A hexagon in the magnetic field B = 2

The vertices are (0, 0), (5, 0), (5, 2), (3, 3), (1, 3) and (0, 1). Bound the lowest eigenvalue λ₁ of the continuum (−i∇ − A)², with curl A = B and hard walls.

Bounds, including that on |A|, are rounded outwards (lower ones down, upper ones up). Percentages come from the printed bounds.

The flux is 2×13/2π = 4.14 quanta. Take A = B(−0.6y + 0.7, 0.4x − 1).

corner | A/B | squared
(0, 0) | (0.7, −1) | 1.49
(5, 0) | (0.7, 1) | 1.49
(5, 2) | (−0.5, 1) | 1.25
(3, 3) | (−1.1, 0.2) | 1.25
(1, 3) | (−1.1, −0.6) | 1.57
(0, 1) | (0.1, −1) | 1.01

So |A| ≤ 1.26B, and by the triangle inequality no √λₙ moves faster than 1.26 per unit of B. If the bound so carried for level n exceeds Ritz value n − 1, Lehmann–Goerisch restores tight lower bounds below n. Each step thus spends at least one level. At B = 0, where Lehmann–Goerisch starts the chain from Liu's bound on a higher level, 1.6649 ≤ λ₁ ≤ 1.6650. Each row carries one bound to the next field, checks it against the Ritz value below it, and encloses λ₁ there.

at the old B | new B | carried bound | Ritz | λ₁
λ₂₉ ≥ 33.37 | 0.02 | (√33.37 − 0.0252)² ≥ 33.07 | λ₂₈ ≤ 32.53 | 1.664 to 1.666
λ₂₇ ≥ 31.03 | 0.04 | (√31.03 − 0.0252)² ≥ 30.74 | λ₂₆ ≤ 30.27 | 1.665 to 1.666
λ₂₄ ≥ 28.51 | 0.06 | (√28.51 − 0.0252)² ≥ 28.24 | λ₂₃ ≤ 27.86 | 1.665 to 1.666
λ₂₂ ≥ 26.65 | 0.14 | (√26.65 − 0.1008)² ≥ 25.61 | λ₂₁ ≤ 25.14 | 1.668 to 1.669
λ₂₁ ≥ 24.95 | 0.2 | (√24.95 − 0.0756)² ≥ 24.20 | λ₂₀ ≤ 23.87 | 1.672 to 1.673
λ₂₀ ≥ 23.66 | 0.24 | (√23.66 − 0.0504)² ≥ 23.17 | λ₁₉ ≤ 22.74 | 1.675 to 1.676
λ₁₉ ≥ 22.57 | 0.26 | (√22.57 − 0.0252)² ≥ 22.33 | λ₁₈ ≤ 21.96 | 1.677 to 1.678
λ₁₈ ≥ 21.81 | 0.3 | (√21.81 − 0.0504)² ≥ 21.34 | λ₁₇ ≤ 21.00 | 1.681 to 1.682
λ₁₇ ≥ 20.87 | 0.44 | (√20.87 − 0.1764)² ≥ 19.28 | λ₁₆ ≤ 19.08 | 1.701 to 1.702
λ₁₅ ≥ 18.72 | 0.5 | (√18.72 − 0.0756)² ≥ 18.07 | λ₁₄ ≤ 17.87 | 1.712 to 1.713
λ₁₄ ≥ 17.78 | 0.6 | (√17.78 − 0.126)² ≥ 16.73 | λ₁₃ ≤ 16.49 | 1.732 to 1.733
λ₁₃ ≥ 16.43 | 0.7 | (√16.43 − 0.126)² ≥ 15.42 | λ₁₂ ≤ 15.27 | 1.756 to 1.758
λ₁₂ ≥ 15.22 | 0.8 | (√15.22 − 0.126)² ≥ 14.25 | λ₁₁ ≤ 14.19 | 1.784 to 1.785
λ₁₁ ≥ 14.09 | 0.98 | (√14.09 − 0.2268)² ≥ 12.43 | λ₁₀ ≤ 12.39 | 1.843 to 1.844
λ₉ ≥ 11.87 | 1.06 | (√11.87 − 0.1008)² ≥ 11.18 | λ₈ ≤ 11.12 | 1.873 to 1.874
λ₈ ≥ 11.07 | 1.28 | (√11.07 − 0.2772)² ≥ 9.302 | λ₇ ≤ 9.219 | 1.966 to 1.967
λ₇ ≥ 9.192 | 1.36 | (√9.192 − 0.1008)² ≥ 8.590 | λ₆ ≤ 8.478 | 2.004 to 2.005
λ₆ ≥ 8.463 | 1.58 | (√8.463 − 0.2772)² ≥ 6.927 | λ₅ ≤ 6.839 | 2.118 to 2.119
λ₅ ≥ 6.831 | 1.66 | (√6.831 − 0.1008)² ≥ 6.314 | λ₄ ≤ 6.215 | 2.163 to 2.164
λ₄ ≥ 6.203 | 1.98 | (√6.203 − 0.4032)² ≥ 4.357 | λ₃ ≤ 4.335 | 2.360 to 2.361
λ₃ ≥ 4.317 | 2 | (√4.317 − 0.0252)² ≥ 4.212 | λ₂ ≤ 3.134 | 2.37346 to 2.37350

After 21 steps with 631 quintic functions (4.4 s), 2.37346 ≤ λ₁ ≤ 2.37350, a width of 0.0056% of the magnetic shift, which is about 2.37350 − 1.6649 = 0.7086. Also 3.133 ≤ λ₂ ≤ 3.134. The Landau bound λ₁ ≥ B reaches 84% of λ₁, and the diamagnetic bound, which is the field-free 1.6649, reaches 70%. Uncertified, the field-free state has the position covariance C ≈ [0.649, −0.018; −0.018, 0.279], so its shift B² det C/tr C ≈ 0.779 in the best linear gauge is 1.10 times the true one.